Quantum Max Cut on a sawtooth ring of 5 triangles

On 10 qubits, hᵢⱼ = (1 − SWAPᵢⱼ)/2 projects on a singlet. Bound the top eigenvalue λ of Σ hᵢⱼ over the 15 edges 1–2, 1–3, 1–9, 1–10, 2–3, 3–4, 3–5, 4–5, 5–6, 5–7, 6–7, 7–8, 7–9, 8–9, 9–10.

Bounds are rounded outwards (lower ones down, upper ones up). Percentages come from the printed bounds.

Any state's score bounds λ from below. A maximum cut, {1,3,4,6,7,8,10} | {2,5,9}, misses 1–3, 1–10, 3–4, 6–7, 7–8, and scores 10/2 as a product state. Singlets on the matching 1–2, 3–4, 5–6, 7–8, 9–10 leave 1/4 on the other edges, and score 5 + 10/4 = 7.5.

From above, a star of d edges has Σh ≤ (d+1)/2, so the positive parts of 2⟨h⟩ − 1 form a fractional matching. Its dual, yᵢ + yⱼ ≥ 1 with y = 1/2 on every vertex, gives λ ≤ (15 + 5)/2 = 10.

Squares of Hermitian operators are nonnegative, and expand by h² = h and {hᵢⱼ, hᵢₖ} = (hᵢⱼ + hᵢₖ − hⱼₖ)/2. Images are under the 10 symmetries generated by (2 10)(3 9)(4 8)(5 7) and (1 3)(4 10)(5 9)(6 8).
  (3 − 2(h₁,₂ + h₁,₃ + h₂,₃))² = 9 − 6(h₁,₂ + h₁,₃ + h₂,₃), weight 1, 5 images
The weighted sum is ≥ 0, with constant 5×9 = 45. Each coefficient of −h should reach 6:
  10 edges like 1–2: 6
  1–3, 1–9, 3–5, 5–7, 7–9: 6
So λ ≤ 45/6 = 7.5.

The matching state attains this, so λ = 7.5 exactly, and the stars are 33% off. At level k of a hierarchy, a semidefinite program finds the best sum of squares of degree-k polynomials in Paulis or swaps:
  Pauli level 1 (7 moments): λ ≤ 9.3751, 25% off
  swap level 1 (81 moments): λ ≤ 7.50001, <0.001% off

Total spin 5 scores 0. For each lower total spin S, the top eigenvalue, and its bound from swap level 1 with ⟨hS²⟩ = S(S+1)⟨h⟩ imposed:
  S = 4, irrep [9,1], dimension 10 − 1 = 9: x/2 ≈ 2.860, where x⁴ − 13x³ + 56x² − 90x + 45 = 0; bound 2.972
  S = 3, irrep [8,2], dimension 45 − 10 = 35: 5.354; bound 5.526
  S = 2, irrep [7,3], dimension 120 − 45 = 75: 6.729; bound 7.141
  S = 1, irrep [6,4], dimension 210 − 120 = 90: 7.223; bound 7.501
  S = 0, irrep [5,5], dimension 252 − 210 = 42: 7.5; bound 7.501
Only S = 0 and 1 have bounds reaching λ.